Vibrational levels v = 0 to 5 of ¹⁹⁷Au⁸¹Br

The ¹Σ⁺ state of ¹⁹⁷Au⁸¹Br, not rotating, is modelled in cm⁻¹ on the whole line by

H = −0.6613 d²/dx² + V, V = 23800y² − 600y³ + 1100y⁴ + 300y⁵ + 500y⁶, y = 1 − e⁻ˣ < 1.

Here x = 1.5(r − 2.358) for a bond length r in Å, and the reduced mass 57.354 u gives the kinetic coefficient K = 0.6613. V was fitted to CCSD(T)/def2-TZVPP energies from 2.19 to 2.65 Å (rms error 0.09 cm⁻¹ about its unrounded minimum) and made to keep a single well outside that range; the rounded numbers define H.

Enclose the eigenvalues E₀ < … < E₅. Could a single Morse curve have these 6 levels? All claims are about this model, not about experiment.

Bounds, including derived ones and any figure marked "at least", are rounded outwards (lower ones down, upper ones up). Unless stated otherwise, widths and differences come from the printed numbers.

A lower bound on E₅ from a trial function needs one on E₆ first. The Morse curve M = 23800(y − 0.0004)² − 2 lies under V, since V − M ≈ 1.996 + 19.04y − 600y³ + 1100y⁴ + 300y⁵ + 500y⁶ is never negative for y ≤ 1 (Sturm's theorem). Its levels, 250.8095(v + ½) − 0.6613(v + ½)² − 2, are lower bounds by the min–max principle: E₀ ≥ 123.2, E₁ ≥ 372.7, E₂ ≥ 620.8, E₃ ≥ 867.7, E₄ ≥ 1113.2, E₅ ≥ 1357.4 and E₆ ≥ 1600.3.

As trial functions take φ_v = exp(−(189.32 − v)x − 189.9e⁻ˣ) L_v^(378.64 − 2v)(379.8e⁻ˣ), with L a Laguerre polynomial. They are the eigenfunctions of a Morse curve close to 23848(y − 0.000421)², and their mean energies ε and variances σ² are rational. Kato's inequalities, ε − σ²/(β − ε) ≤ E_v ≤ ε + σ²/(ε − α) for E_(v−1) ≤ α < ε < β ≤ E_(v+1), pass each level's best bound so far to its neighbour. Going down, the first step is 1360.66909 − 3.4924/(1600.3 − 1360.66909) for E₅. Going up from E₀ ≤ 125.3107, the first step is 374.93658 + 1.360/249.62588 for E₁.

v | ε | σ² | lower | upper
0 | 125.31064 | 0.6666 | 125.3079 | 125.3107
1 | 374.93658 | 1.360 | 374.9311 | 374.9421
2 | 623.28393 | 1.285 | 623.2787 | 623.2892
3 | 870.35417 | 1.171 | 870.3494 | 870.3590
4 | 1116.14875 | 1.697 | 1116.1418 | 1116.1557
5 | 1360.66909 | 3.4924 | 1360.6545 | 1360.6834

Lehmann's method uses all functions at once: if (H − λ)(H − 1600.3) is negative on a j-dimensional space, at least j levels lie between λ and 1600.3, and as at most 6 lie below that, E_(6−j) > λ. Take exp(−(184.32 + k)x − 189.9e⁻ˣ) for k = 0, …, N − 1, which span φ₀ to φ₅ at N = 6. With Ritz values from above, the widths, in parts per million of the fundamental (249.6 cm⁻¹), are as follows. The first row is the table above, and the others are taken before rounding. Only the first row's time includes optimizing the exponents.

functions | E₀ | E₁ | E₂ | E₃ | E₄ | E₅ | time
one each | 11 | 44 | 42 | 38 | 56 | 120 | 600 ms
N = 6 | <0.001 | 0.017 | 0.53 | 4.2 | 12 | 52 | 9 ms
N = 10 | <0.001 | <0.001 | <0.001 | <0.001 | <0.001 | 0.053 | 10 ms
N = 14 | <0.001 | <0.001 | <0.001 | <0.001 | <0.001 | <0.001 | 20 ms

For v = 2 and 3, ε is provably below E_v (by up to 0.00069), so the mean alone would have been a false upper bound. The best of these enclosures for ¹⁹⁷Au⁸¹Br, rounded outwards, are:

v | E_v | E_v − 2E_(v−1) + E_(v−2)
0 | [125.30813, 125.30814] | –
1 | [374.93642, 374.93643] | –
2 | [623.28462, 623.28463] | [−1.28011, −1.28007]
3 | [870.35430, 870.35431] | [−1.27854, −1.27850]
4 | [1116.14697, 1116.14698] | [−1.27703, −1.27699]
5 | [1360.66414, 1360.66415] | [−1.27552, −1.27548]

A Morse spectrum has equal second differences, so these levels are not one. Extrapolating it from the lowest three gives 10E₂ − 15E₁ + 6E₀ for v = 5. That lies in [1360.64853, 1360.64884], and is too low by at least 0.015 cm⁻¹.

Gaps and ratios use the printed bounds unless stated. Intermediate decimals and uncertified values are each rounded from full precision.